Magnetization steps of spins 3/2 on a pair of butterflies linked at the bodies

All 8 sites have spin s = 3/2. H = Σ J Sᵢ·Sⱼ over 12 bonds:
J = 1 on 1–2, 1–3, 1–4, 1–5, 2–3, 2–4, 2–6, 5–6, 5–7, 5–8, 6–7, 6–8
Bound the lowest energy E(S) of each total spin. With M the total Sᶻ, which M are provably the ground state's in H − hM?

Bounds on E(S) are rounded outwards (lower ones down, upper ones up). Gaps, steps and percentages come from the printed numbers.

The polarized state has E(12) = 12×2.25 = 27. A magnon Σ uᵢS⁻ᵢ lowers this by ε if εuᵢ = Σⱼ J sⱼ(uᵢ − uⱼ). Here Σⱼ J sⱼ is 6 on {1,2,5,6} and 3 on {3,4,7,8}, which leads to ε(ε − 3)²(ε − 6)²(ε − 9)(ε² − 9ε + 9) = 0. The largest ε is 9. With each spin split into 2s spins 1/2, magnons are bosons whose hard cores and SᶻSᶻ repulsion (J > 0) only raise the energy, so E(12 − k) ≥ 27 − 9k, and ε is the saturation field. A mode with this ε has u = 1 on {1,6} and −1 on {2,5}, and 0 elsewhere.

For S = 6, split H − 4.25M into solvable pieces, whose minima add up to a lower bound. S(A) sums the spins on the sites A, and a ⊗ b → c gives the sizes of two spins and of their sum. M′ is a piece's own M:
  S₁·S₅ − M′ is least at 3/2 ⊗ 3/2 → 0: −3.75 − 1×0 = −3.75; likewise S₂·S₆
  0.5 S₁·S(3,4) − 1.75M′ is least at 3/2 ⊗ 3 → 5/2: 0.5×(−3.5) − 1.75×(5/2) = −6.125; likewise S₂·S(3,4), S₅·S(7,8) and S₆·S(7,8)
  0.25 S(1,2,3)² − 0.75M′ is least at spin 1/2: 0.25×0.75 − 0.75×(1/2) = −0.1875; likewise S(1,2,4)², S(5,6,7)² and S(5,6,8)²
Bonds in several pieces get their full J: 2×0.5 = 1 on 1–2, 1–3 (and bonds equivalent by symmetry). The pieces' fields total 1.75 + 1 + 2×0.75 = 4.25 on 1, 2, 5, 6; 2×1.75 + 0.75 = 4.25 on 3, 4, 7, 8. Subtract the squares' s(s+1) terms, 11.25. The sum is −2×3.75 − 4×6.125 − 4×0.1875 − 11.25 = −44, so at M = S, E(S) ≥ −44 + 4.25S.

A moment bound minimizes ⟨H⟩ requiring only ⟨O†O⟩ ≥ 0 for spin polynomials O of a given degree (at degree 3, scalars and vectors on connected sites), and that S² acts as S(S+1) in the moments used. From degree 2 it also uses two facts about a sector's lowest state: ⟨[H, Sᵢ·Sⱼ×Sₖ]⟩ = 0, and ⟨[O, [H, O]]⟩ ≥ 0 for O = Σ c Sᵢ·Sⱼ. At S = 6 the sizes are 7 (<0.1 s), 67 (<0.1 s) and 258 (0.1 s) moments. Certified bounds on E(S), with the pieces retuned for each S:
S | multiplets | magnons ≥ | pieces ≥ | degree 1 ≥ | degree 2 ≥ | degree 3 ≥ | trial ≤
11 | 7 | 18.000 | 17.250 | 6.502 | 17.920 | 17.999 | 18.000
10 | 28 | 9.000 | 7.500 | −0.621 | 9.817 | 9.957 | 9.960
9 | 84 | 0.000 | −0.250 | −6.743 | 2.686 | 2.874 | 2.888
8 | 202 | −9.000 | −8.000 | −11.864 | −3.476 | −3.255 | −3.229
7 | 406 | −18.000 | −13.250 | −16.001 | −8.687 | −8.468 | −8.401
6 | 700 | −27.000 | −18.500 | −19.501 | −12.957 | −12.790 | −12.734
5 | 1044 | −36.000 | −22.750 | −22.501 | −16.084 | −15.804 | −15.551
4 | 1351 | −45.000 | −25.800 | −25.001 | −18.626 | −18.334 | −18.253
3 | 1505 | −54.000 | −27.000 | −27.001 | −20.610 | −20.365 | −20.298
2 | 1400 | −63.000 | −27.000 | −28.501 | −22.025 | −21.851 | −21.817
1 | 1000 | −72.000 | −27.000 | −29.501 | −22.910 | −22.800 | −22.783
0 | 364 | −81.000 | −27.000 | −30.001 | −23.326 | −23.250 | −23.247

Relative to the spectrum's width, about 27 + 23.247 = 50.247, the worst gaps to the trial energies are 115% for magnons (at S = 0), 15% for pieces (at S = 4), 23% for degree 1 (at S = 11), 1.1% for degree 2 (at S = 5) and 0.50% for degree 3 (at S = 5).

M = S is lowest wherever its trial energy − hS is below the lower bound − hS′ of every other spin S′. That proves these steps below saturation:
  M = 0 between h = 0 and −22.8 + 23.247 = 0.447
  M = 1 between h = −22.783 + 23.25 = 0.467 and −21.851 + 22.783 = 0.932
  M = 2 between h = −21.817 + 22.8 = 0.983 and −20.365 + 21.817 = 1.452
  M = 3 between h = −20.298 + 21.851 = 1.553 and −18.334 + 20.298 = 1.964
  M = 4 between h = −18.253 + 20.365 = 2.112 and −15.804 + 18.253 = 2.449
  M = 6 between h = −12.734 + 15.804 = 3.07 and −8.468 + 12.734 = 4.266
  M = 7 between h = −8.401 + 12.79 = 4.389 and −3.255 + 8.401 = 5.146
  M = 8 between h = −3.229 + 8.468 = 5.239 and 2.874 + 3.229 = 6.103
  M = 9 between h = 2.888 + 3.255 = 6.143 and 9.957 − 2.888 = 7.069
  M = 10 between h = 9.96 − 2.874 = 7.086 and 18 − 9.96 = 8.04
  M = 11 between h = 18 − 9.957 = 8.043 and 27 − 18 = 9
The widest of these, at 1/2 of the full M, spans 13% of the saturation field. The table leaves M = 5 undecided.